When do the charges 2 and −3 bind the state (1,0,2)?

An electron in ℝ³ has H = −½Δ − 2/r_A + 3/r_B in atomic units, with A and B fixed R apart. In ξ = (r_A+r_B)/R and η = (r_B−r_A)/R, that state has axial angular momentum m = 2, one node in ξ and no node in η. We enclose the critical distance R* beyond which its energy E is negative.

Bounds are rounded outwards (lower ones down, upper ones up). Gaps and percentages come from the printed bounds, and the last table's shares are rounded down.

Far apart it is A's n = 4 parabolic state with n₁ = 1 and n₂ = 0, and E ≈ −1/8 + 3/R − 9/R², whose first two terms cancel at R = 24. By scaling, a level once bound stays so as R grows. At zero energy, 2r_Ar_B·H splits into X = −∂(ξ²−1)∂ + 4/(ξ²−1) + Rξ and Y = −∂(1−η²)∂ + 4/(1−η²) − 5Rη. The state is bound exactly when X's second eigenvalue α and Y's lowest β have α + β < 0.
Put κ² = 2R and x = κ(ξ−1). Expand in Laguerre functions, f = x e^(−x/2) Σ cₖLₖ⁽²⁾(x), whose squared norms go as the binomials C(k+2,2). X is the diagonal κ(2k+3) + κ²/2 + ¼, plus D†D with D = x d/dx + ½, minus 2κ/(x+2κ). D†D is a sum of squares, Σ ¼C(k+2,2)[k·cₖ₋₁ − (k+3)cₖ₊₁]². The last term is −1 plus more squares, since f²x/(x+2κ) is the minimum of (f−d)² + xd²/(2κ) over a second series d with coefficients dₖ. On series Σ (2l+1)uₗPₗ⁽²⁾(η) of associated Legendre functions, Y has the form Σ C(l+2,4)[(2l+1)(l²+l−5R)uₗ² + 5R(l+3)(uₗ−uₗ₊₁)²]. Dropping squares lowers every eigenvalue, setting coefficients to zero raises it, and the negative pivots of Gaussian elimination count a form's negative eigenvalues. Forms are shown rounded, but their pivots come from the exact ones.

Take κ = 6, so R = 18, and drop the squares that reach k ≥ 4 or l ≥ 10. X − 49.8 leaves a tail ≥ 33.4 and
−14.55c₀² − 7.65c₁² + 56.7c₂² + 214.5c₃² + 0.25(3c₁)² + 0.75(c₀ − 4c₂)² + 1.5(2c₁ − 5c₃)² + (c₀ − d₀)² + 3(c₁ − d₁)² + 6(c₂ − d₂)² + 10(c₃ − d₃)² + 0.25(d₀ − d₁)² + (d₁ − d₂)² + 2.5(d₂ − d₃)²,
with the pivots 1.25 (d₀), −13.6 (c₀), 4.20 (d₁), 1.46 (c₁), 8.91 (d₂), 71.4 (c₂), 11.8 (d₃), 88.8 (c₃), so α ≥ 49.8. Y + 49.8 leaves a tail ≥ 69.8 and this matrix:
l | diagonal | to l+1 | pivot
2 | 279 | −450 | 279
3 | 2163 | −2700 | 1437
4 | 9423 | −9450 | 4351
5 | 30723 | −25200 | 10197
6 | 83538 | −56700 | 21258
7 | 199962 | −113400 | 48732
8 | 434826 | −207900 | 170945
9 | 520146 | – | 267302
With no negative pivot, β ≥ −49.8, so R* ≥ 18.

Take κ = 6.1, so R = 18.605, and zero the coefficients with k ≥ 4 or l ≥ 10. X − 51.5 leaves the form
−15.35c₀² − 9.435c₁² + 54.33c₂² + 212.6c₃² + 0.25(3c₁)² + 0.75(c₀ − 4c₂)² + 1.5(2c₁ − 5c₃)² + 2.5(3c₂)² + 3.75(4c₃)² + (c₀ − d₀)² + 3(c₁ − d₁)² + 6(c₂ − d₂)² + 10(c₃ − d₃)² + 0.2459(d₀ − d₁)² + 0.9836(d₁ − d₂)² + 2.459(d₂ − d₃)² + 4.918d₃²,
with the pivots 1.25 (d₀), −14.4 (c₀), 4.18 (d₁), −0.336 (c₁), 10.7 (d₂), 92.0 (c₂), 16.8 (d₃), 893 (c₃), so α < 51.5. Y + 51.5 leaves this matrix:
l | diagonal | to l+1 | pivot
2 | 287.5 | −465.1 | 288
3 | 2223 | −2791 | 1470
4 | 9653 | −9768 | 4354
5 | 31378 | −26047 | 9467
6 | 85085 | −58606 | 13421
7 | 203175 | −117212 | −52743
8 | 440895 | −214888 | 701375
9 | 887205 | – | 821368
With one negative pivot, β < −51.5, so R* < 18.605.

With R tuned, longer cuts close in on R*:
Laguerre terms | Legendre terms | R* ≥ | R* < | gap/R* | time
3 | 2 | 7.8 | 86.4 | 432% | 8 ms
3 | 4 | 12.5 | 20.7 | 45% | 7 ms
3 | 6 | 16.6 | 18.5 | 10% | 9 ms
4 | 8 | 18.138 | 18.184 | 0.25% | 10 ms
6 | 10 | 18.17752 | 18.17836 | 0.0046% | 10 ms
9 | 10 | 18.178162 | 18.178261 | 0.00054% | 20 ms
13 | 12 | 18.1782466 | 18.1782469 | 1.7×10⁻⁶% | 30 ms
The estimate 24 was 32% too large.

Past 18.2, separation at E < 0 encloses the energy:
R | E | share of −1/8, at least | large-R series
20 | [−0.00719, −0.00718] | 5.7% | 0.00250
24 | [−0.0213, −0.0212] | 16% | −0.0156
29 | [−0.0355, −0.0354] | 28% | −0.0323
36 | [−0.0503, −0.0502] | 40% | −0.0486
55 | [−0.0739, −0.0738] | 59% | −0.0734
91 | [−0.0933, −0.0932] | 74% | −0.0931